CH⁶⁺ at a bond length of 2.5, lowest δ state: a lower bound from the local energy, built term by term

An electron moves around two fixed nuclei on the z axis: A, of charge 6, at z = −1.25, and B, of charge 1, at z = 1.25. Its distances are a from A and b from B. E is the lowest level with angular momentum 2 about the z axis. In atomic units, without the constant Coulomb energy between A and B,
  H = −∇²/2 + V, with V = −6/a − 1/b.
A large variational calculation gives E ≈ −2.35138 (computed), and the continuum for this symmetry starts at 0. The task is to prove a lower bound without a basis set.

The configurations are |a − b| ≤ 2.5 ≤ a + b. Let c = (a² + b² − 6.25)/(2ab), the cosine of the angle between the directions to A and B. The lowest state is unique and has no nodes beyond those that its symmetry forces, so it is χ times a function of a and b, where χ = (x + iy)². As ∇²χ = 0, ∇²(χf) = χΔf, where Δf = ∇²f + 2∇χ·∇f/χ. Then
  |∇a|² = 1, |∇b|² = 1, ∇a·∇b = c, Δa = 6/a, Δb = 6/b.

The local energy of φ = χ exp(−S) is
  W = Hφ/φ = V + ΔS/2 − |∇S|²/2.
For any state ψ of this form, integration by parts gives ⟨ψ|H − W|ψ⟩ = ∫|∇ψ − ψ∇φ/φ|²/2 ≥ 0, so E ≥ inf W (Barta's inequality). Here S must be finite inside the region. It may have cusps, but no kink across a surface, which would add a delta function to W. W is concave in the coefficients of S, so optimizing them is a convex problem with one constraint for each configuration, and only a few constraints are active. Adding a multiple of f to S changes W at the rate Δf/2 − ∇S·∇f. It can raise the best bound by at most its coefficient times the sum of these rates, weighted by the active constraints' Lagrange multipliers. Limits are for ε → 0⁺. Where W diverges, the constraint is that its leading coefficient is not negative, and the rates are those of that coefficient. The rates use the printed coefficients. Multipliers and optimized values are only computed. The multipliers add up to 1, apart from those where W diverges, and negligible ones are left out. “Proved” means that W ≥ the bound, with its denominators cleared, was verified rigorously for all configurations by Bernstein subdivision. Proved bounds are rounded down, and the gaps and their percentages come from the bounds and E as printed.

Start with S = αa + βb, for which
  W = 3(α − 2)/a + (3β − 1)/b − α²/2 − β²/2 − αβc.
With β = 0.334 and α = 2, E ≥ −2.73 is proved, which leaves a gap of 0.38 to the computed E.
At the optimum, the active constraints are:
  (1) a = 2, b = 4.5 (on the axis, on the side of A): W = −α²/2 − αβ − β²/2 + 3α/2 + 2β/3 − 29/9, multiplier 1
  (2) a = 2.5 + ε, b = ε (at B): εW → 3β − 1, multiplier 0.56
  (3) a = ε, b = 2.5 + ε (at A): εW → 3α − 6, multiplier 0.28
Constraint (1) lies on a = b − 2.5, where
  W = (3β − 1)/b − (α + β)²/2 + 6(α − 2)/(2b − 5).

Each new term comes from a scan of simple ones, with constants sized from the variational wave function. Every candidate in turn is added, with all the coefficients roughly optimized, and one is picked by how much of the gap it closes, with a penalty for a long Δf. The other candidates shown are sampled afterwards, favouring those that gain, but leaving out any that beat it or nearly tie. Pairs of the candidates shown are tried too, though some may be skipped. A pair is kept only if it looks clearly better than those tried that include the term picked and have no tiny coefficient. The search also tries dropping a term that it added earlier, or changing any constant in it. These tries are reported only when they are adopted.

Round 1. About 30 candidates are tried for a term γf, including these:
  f = ln(3.5 − a + b), Δf = −6/(a(3.5 − a + b)) + 6/(b(3.5 − a + b)) + 2(c − 1)/(3.5 − a + b)².
  f = ln(a² + b²), Δf = 5(5 + 4a² + 4b²)/(a² + b²)².
  f = a²/(0.5 + a), Δf = 14/(0.5 + a) − 10a/(0.5 + a)² + 2a²/(0.5 + a)³.
  f = ln(3 + b²), Δf = 14/(3 + b²) − 4b²/(3 + b²)².
  f = ln(5 + (a − b)²), Δf = 12(a − b)/(a(5 + (a − b)²)) − 12(a − b)/(b(5 + (a − b)²)) + 4(1 − c)/(5 + (a − b)²) + 8(a − b)²(c − 1)/(5 + (a − b)²)².
Two more from the sample are left out, because their weighted sums of rates are unreliable.
With all the coefficients optimized again:
  f | rates at (1), (2), (3) | weighted sum | best γ | bound
  ln(3.5 − a + b) | −0.14, 3, −0.5 | 1.4 | 0.66 | −2.361
  ln(a² + b²) | −0.82, 0, 0 | −0.82 | no gain (meaning under about 1% of what is left to gain)
  a²/(0.5 + a) | −0.78, 0, 0 | −0.78 | no gain
  ln(3 + b²) | −0.68, 0, 0 | −0.68 | no gain
  ln(5 + (a − b)²) | −0.37, −1.3, −1.3 | −1.5 | −0.29 | −2.382
Keep ln(3.5 − a + b), so that S = αa + βb + γ ln(3.5 − a + b).
With γ = 0.66, β = −0.032 and α = 2.13, E ≥ −2.3619 is proved, which leaves a gap of 0.011.
At the optimum, the active constraints are:
  (1) a = 1.7, b = 2.61 (on the side of A): multiplier 0.82
  (2) a = 0.9, b = 3.4 (on the axis, on the side of A): multiplier 0.18

Round 2. About 25 candidates are tried for a term δf, including these:
  f = ln(30 + a² + b²), Δf = 5(173 + 4a² + 4b²)/(30 + a² + b²)².
  f = a²/(5 + a), Δf = 14/(5 + a) − 10a/(5 + a)² + 2a²/(5 + a)³.
  f = ln(1 + b), Δf = 6/(b(1 + b)) − 1/(1 + b)².
  f = ln(30 + b²), Δf = 14/(30 + b²) − 4b²/(30 + b²)².
  f = ln(5 + (a − b)²).
  f = ab/(a + b), Δf = −(25ab − 12a⁴ − 12a³b − 12ab³ − 12b⁴)/(2ab(a + b)³).
With all the coefficients optimized again:
  f | rates at (1), (2) | weighted sum | best δ | bound
  ln(30 + a² + b²) | 0.046, −0.12 | 0.016 | 0.36 | −2.3567
  a²/(5 + a) | −0.033, 0.47 | 0.058 | 0.042 | −2.3600
  ln(1 + b) | 0.034, −0.30 | −0.026 | −0.15 | −2.3584
  ln(30 + b²) | 0.054, −0.19 | 0.010 | 0.36 | −2.3585
  ln(5 + (a − b)²) | 0.31, −1.1 | 0.056 | 0.0072 | −2.3610
  ab/(a + b) | −0.133, 0.640 | 0.0061 | no gain
Keep ln(30 + a² + b²), so that S = αa + βb + γ ln(3.5 − a + b) + δ ln(30 + a² + b²).
With δ = 0.36, γ = 0.94, β = −0.14 and α = 2.158, E ≥ −2.357 is proved, which leaves a gap of 0.0056.
At the optimum, the active constraints are:
  (1) a = 1.85, b = 2.76 (on the side of A): multiplier 0.96
  (2) a = 0.27, b = 2.77 (on the axis, on the side of A): multiplier 0.04

Round 3. Try other constants in the term ln(3.5 − a + b), written as ln(2.5 + k − a + b):
  k = 0.2: −2.3583
  k = 0.5: −2.3576
  k = 3: −2.3548
  k = 5: −2.3556
Keep k = 3, so that S = αa + βb + γ ln(5.5 − a + b) + δ ln(30 + a² + b²).
With δ = 0.38, γ = 1.8, β = −0.215 and α = 2.2256, E ≥ −2.3548 is proved, which leaves a gap of 0.0034.
At the optimum, the active constraints are:
  (1) a = 1.83, b = 2.78 (on the side of A): multiplier 0.97
  (2) a = 0.2, b = 2.7 (on the axis, on the side of A): multiplier 0.03

Round 4. About 25 candidates are tried for a term ηf, including these:
  f = ln(3 + b²).
  f = 1/(a² + b²), Δf = −2(25 + 6a² + 6b²)/(a² + b²)³.
  f = ln(5 + a² + b²), Δf = 5(33 + 4a² + 4b²)/(5 + a² + b²)².
  f = (a − b)⁶, Δf = 36(a − b)⁵/a − 36(a − b)⁵/b + 60(1 − c)(a − b)⁴.
With all the coefficients optimized again:
  f | rates at (1), (2) | weighted sum | best η | bound
  ln(3 + b²) | −0.029, −0.54 | −0.044 | −0.068 | −2.3525
  1/(a² + b²) | 0.041, 0.048 | 0.041 | 0.023 | −2.3540
  ln(5 + a² + b²) | −0.080, 0.051 | −0.076 | −0.053 | −2.3524
  (a − b)⁶ | 15, −8100 | −230 | −0.0000068 | −2.3544
Keep ln(5 + a² + b²), so that S = αa + βb + γ ln(5.5 − a + b) + δ ln(30 + a² + b²) + η ln(5 + a² + b²).
With η = −0.053, δ = 0.37, γ = 1.53, β = −0.153 and α = 2.1975, E ≥ −2.3524 is proved, which leaves a gap of 0.0010.
At the optimum, the active constraints are:
  (1) a = 1.36, b = 2.28 (on the side of A): multiplier 0.39
  (2) a = 2.7, b = 3.4 (on the side of A): multiplier 0.37
  (3) a = 1.05, b = 3.05 (on the side of A): multiplier 0.16
  (4) a = 0.77, b = 3.27 (on the axis, on the side of A): multiplier 0.08

Round 5. About 20 candidates are tried for a term ζf, including these:
  f = (a − b)³, Δf = −18a²/b + 66a + 18b²/a − 66b − 12ac + 12bc.
  f = b/(2 + a), Δf = 6/(b(2 + a)) − 6b/(a(2 + a)²) − 2c/(2 + a)² + 2b/(2 + a)³.
  f = ln(2 + (a − b)²), Δf = 12(a − b)/(a(2 + (a − b)²)) − 12(a − b)/(b(2 + (a − b)²)) + 4(1 − c)/(2 + (a − b)²) + 8(a − b)²(c − 1)/(2 + (a − b)²)².
  f = (a − b)⁶.
With all the coefficients optimized again:
  f | rates at (1), (2), (3), (4) | weighted sum | best ζ | bound
  (a − b)³ | −6.7, −1.8, 10, 56 | 2.8 | 0.000056 | −2.35228
  b/(2 + a) | 0.29, 0.020, −0.36, −1.2 | −0.033 | −0.014 | −2.35223
  ln(2 + (a − b)²) | 0.72, 0.35, −0.84, −1.8 | 0.13 | 0.00081 | −2.35226
  (a − b)⁶ | 22, 2.6, −62, −1700 | −140 | −0.00000069 | −2.35234
Keep b/(2 + a), so that S = αa + βb + γ ln(5.5 − a + b) + δ ln(30 + a² + b²) + η ln(5 + a² + b²) + ζb/(2 + a).
With ζ = −0.014, η = −0.04, δ = 0.4, γ = 1.555, β = −0.1615 and α = 2.19257, E ≥ −2.35225 is proved, which leaves a gap of 0.00087.
At the optimum, the active constraints are:
  (1) a = 1.11, b = 2.92 (on the side of A): multiplier 0.47
  (2) a = 2.5, b = 3.4 (on the side of A): multiplier 0.38
  (3) a = 1.47, b = 1.73 (on the side of A): multiplier 0.15

Round 6. About 14 candidates are tried for a term κf, including these:
  f = a²/(5 + a).
  f = ln(3 + a²), Δf = 14/(3 + a²) − 4a²/(3 + a²)².
  f = ln(0.5 + (a − b)²), Δf = 12(a − b)/(a(0.5 + (a − b)²)) − 12(a − b)/(b(0.5 + (a − b)²)) + 4(1 − c)/(0.5 + (a − b)²) + 8(a − b)²(c − 1)/(0.5 + (a − b)²)².
  f = ln(2 + (a − b)²).
  f = b/(0.5 + a), Δf = 6/(b(0.5 + a)) − 6b/(a(0.5 + a)²) − 2c/(0.5 + a)² + 2b/(0.5 + a)³.
One more from the sample is left out, because its weighted sum of rates is unreliable.
With all the coefficients optimized again:
  f | rates at (1), (2), (3) | weighted sum | best κ | bound
  a²/(5 + a) | 0.326, −0.423, 0.142 | 0.014 | 0.0039 | −2.35220
  ln(3 + a²) | 0.44, −0.51, 0.10 | 0.028 | 0.0075 | −2.35208
  ln(0.5 + (a − b)²) | −0.94, 0.27, 5.0 | 0.41 | no gain
  ln(2 + (a − b)²) | −0.59, 0.27, 1.6 | 0.065 | 0.00032 | −2.35222
  b/(0.5 + a) | −0.34, 0.18, 1.3 | 0.10 | 0.00099 | −2.35215
Keep ln(3 + a²), so that S = αa + βb + γ ln(5.5 − a + b) + δ ln(30 + a² + b²) + η ln(5 + a² + b²) + ζb/(2 + a) + κ ln(3 + a²).
With κ = 0.008, ζ = −0.013, η = −0.044, δ = 0.38, γ = 1.53, β = −0.1539 and α = 2.1867, E ≥ −2.35211 is proved, which leaves a gap of 0.00073.

In all, S = 2.1867a − 0.1539b + 1.53 ln(5.5 − a + b) + 0.38 ln(30 + a² + b²) − 0.044 ln(5 + a² + b²) − 0.013b/(2 + a) + 0.008 ln(3 + a²)
gives E ≥ −2.35211. The gap is 0.19% of the first one, and 0.031% of the binding energy. Optimized, all the terms give −2.35208, and leaving out one that was added earlier would give:
  without ln(5.5 − a + b): −2.401
  without ln(30 + a² + b²): −2.3583
  without ln(5 + a² + b²): −2.35287
  without b/(2 + a): −2.35232